Weighted clusters for the SU(3) Heisenberg model on a 2/7-depleted simple cubic lattice, J = (0.4, 1, 1, 0.6)

SU(3) spins, each with three colours, sit on an infinite simple cubic lattice with 2/7 of its sites removed. Its 3D cell has five sites (A1, A2, B1, B2, C), and B2(1,0,0) is B2 shifted by (1,0,0) cells. Each cell's eleven bonds form four symmetry classes:
class 1, J₁ = 0.4: A1–B2, A1–B2(1,0,0), A2–B1, A2–B1(−1,0,0) (making chains)
class 2, J₂ = 1: A1–C, A1–C(1,0,0), A2–C(0,0,−1), A2–C(−1,0,−1) (making one-dimensional strands)
class 3, J₃ = 1: A1–B1, A2–B2 (making dimers)
class 4, J₄ = 0.6: B1–B2(0,−1,0) (making dimers)
H = Σ J Pᵢⱼ counts each bond once. Pᵢⱼ swaps two sites' colours. Bound the ground-state energy per site, e.

Bounds are rounded outwards (lower ones down, upper ones up). Gaps and percentages come from the printed numbers.

Let p₁, p₂, p₃, p₄ be the means of ⟨P⟩ over each class. Then e = 0.32 p₁ + 0.8 p₂ + 0.4 p₃ + 0.12 p₄. The contents of Young diagrams with at most three rows show 2p₂ + p₃ ≥ −2 on a three-arm star (A1, B1, C, C(1,0,0)), p₁ + p₃ + p₄ ≥ −2 on a three-arm star (B1, A1, A2, B2(0,−1,0)), 4p₂ ≥ −2 on a four-arm star (C, A1, A1(−1,0,0), A2(0,0,1), A2(1,0,1)) and p₁ + 2p₂ + p₃ ≥ −2 on a four-arm star (A1, B1, B2, C, C(1,0,0)). Multiplying by 0.08, 0.12, 0.06 and 0.2 and summing gives e ≥ −0.9200.

Any state bounds e from above. These repeat a unit along the given cell vectors, perhaps with commuting or disjoint gates on top, so that interval arithmetic can evaluate them on the infinite lattice.
optimized unit | repeated by | e ≤
five unentangled spins | (1,0,0) (0,1,0) (0,0,1) | 10⁻⁶
two 10-site clusters | (2,1,0) (1,0,−1) (1,−1,1) | −0.4272
two 10-site clusters joined by four 3-site and four 2-site gates | (2,1,0) (1,0,−1) (1,−1,1) | −0.4712

For Anderson's cluster bound, spread one cell's total couplings, 1.6 for p₁, 4 for p₂, 2 for p₃ and 0.6 for p₄, over the matching terms in a cluster, to make an operator W. Averaged over its symmetry copies, ⟨W⟩ = 5e in the ground state, so e ≥ λ/5 for its lowest eigenvalue λ. The weights can be tuned, and other terms added with weights that cancel over equivalent places, since neither changes that average. These are four of 20 clusters tried with tuned weights, each the best trade-off of bound and simplicity in its size range, except II, picked as a weaker contrast:
I, A1 with its five neighbours and two further sites: A1, B1, C, C(1,0,0), A2(1,0,1), B2(0,−1,0), B2, B2(1,0,0)
II, a square with four of its ten neighbours: A1, B1, A2, B2, B1(0,1,0), B2(0,−1,0), C(1,0,0), C(−1,0,−1)
III, A1 with its five neighbours and four further sites: A1, B1, C, C(1,0,0), A2(1,0,1), B2(0,−1,0), B2, B2(1,0,0), A2, A2(1,0,0)
IV, a class-3 bond with its seven neighbours and two further sites: A1, B1, B2(0,−1,0), C, C(1,0,0), A2(1,0,1), A2, A2(1,0,0), B2, B2(1,0,0), A2(0,−1,0)

The table has certified lower bounds on e, with the number of free weights in brackets. The gap is from a row's best bound to the best trial state's energy, relative to 1.0179, that state's depth below the infinite-temperature energy 41/75.
cluster | sites | bonds by class | equal weights | tuned weights | added pair terms | added three-site terms | gap | seconds
I | 8 | 2+4+1+1 | −0.8808 | −0.7580 (1) | none free | −0.7574 (2) | 28% | 0.4
II | 8 | 2+2+2+2 | −1.1582 | none free | none free | none free | 67% | 0.1
III | 10 | 4+4+3+1 | −0.8256 | −0.7511 (3) | none free | not run | 27% | 2
IV | 11 | 4+4+4+1 | −0.8350 | −0.7446 (4) | −0.7438 (5) | not run | 27% | 12
On IV, tuned weights close 25% of the gap from −0.8350 and added pair terms 0.22%.

Number the sites of IV from 1 to 11. Each row's terms share its weight evenly.
for | terms | equal weight | mean in a ground state of that W | tuned weight
p₁ | 1–9, 1–10 | 0.8 | −0.432 | 1.1
p₁ | 2–7, 2–8 | 0.8 | −0.232 | 0.5
p₂ | 1–4, 1–5 | 2 | −0.259 | 3.2
p₂ | 4–6, 5–6 | 2 | −0.705 | 0.8
p₃ | 1–2 | 0.5 | 0.146 | 1.8
p₃ | 3–11 | 0.5 | −0.953 | 0.1
p₃ | 7–9, 8–10 | 1 | −0.846 | 0.1
p₄ | 2–3 | 0.6 | −0.776 | 0.6
Equal weights let p₃ be −0.953 on 3–11 but 0.146 on the equivalent 1–2. Tuning gives these two terms the weights 0.10 and 1.8, and both means become −0.685 in a mixture of the tuned W's lowest states. For the Young diagrams [5,4,2], [4,4,3], [5,3,3], [5,5,1], [6,3,2], W's lowest levels are −3.7232, −3.7195, −3.7187, −3.6668, −3.6416, and no other sector goes below the least of them. With these rounded weights, interval Cholesky factorization proves W ≥ −3.7232, so e ≥ −0.7447. The table's −0.7446 comes from a separate certificate, with the weights tuned to seven decimals.

That optimum still tells apart operators that the lattice makes equivalent. Added terms equalize the set below.
added terms | mean beforehand | weight
P on 1–3 | 0.362 | 0.053
P on 2–11 | 0.227 | −0.053
The eight earlier weights are now 1.141, 0.459, 3.267, 0.733, 1.788, 0.123, 0.089, 0.6. With this rounding, W ≥ −3.7190, so e ≥ −0.7438, a gain of 0.0009.

So −0.7438 ≤ e ≤ −0.4712, which is 0.4712 to 0.7438 below the unentangled state's 0. Diagonalizing 10 sites with periods (2,0,0) (1,0,1) (0,1,0) gives an uncertified −0.5844.
uncertified mean | optimum of cluster IV | best trial state | difference × coefficient in e
p₁ | −0.0543 | 0.2799 | 0.1069
p₂ | −0.4877 | −0.3072 | 0.1444
p₃ | −0.7040 | −0.6898 | 0.0057
p₄ | −0.4550 | −0.3259 | 0.0155
The last column adds up to 0.2725, which differs from cluster IV's gap of 0.2726 owing to rounding.

Retuning cluster I, without added terms, at other values of J₃ gives these bounds, beside its uncertified means:
J₃ | e ≥ | p₁ | p₂ | p₃ | p₄
0.25 | −0.6622 | −0.48 | −0.50 | 0.07 | −0.98
0.5 | −0.6678 | −0.40 | −0.49 | −0.18 | −0.92
0.75 | −0.6998 | −0.26 | −0.48 | −0.46 | −0.78
1.25 | −0.8455 | 0.01 | −0.42 | −0.95 | −0.28
1.5 | −0.9412 | 0.01 | −0.42 | −0.96 | −0.22
2 | −1.1360 | 0.01 | −0.42 | −0.98 | −0.15
Used as a trial state at another J₃, the original ground state has energy e + (0.4 p₃)(J₃ − 1), which can't be below that row's bound. Since e ≤ −0.4712, J₃ = 0.25 gives p₃ ≤ (−0.6622 + 0.4712)/(−0.3) ≤ 0.637.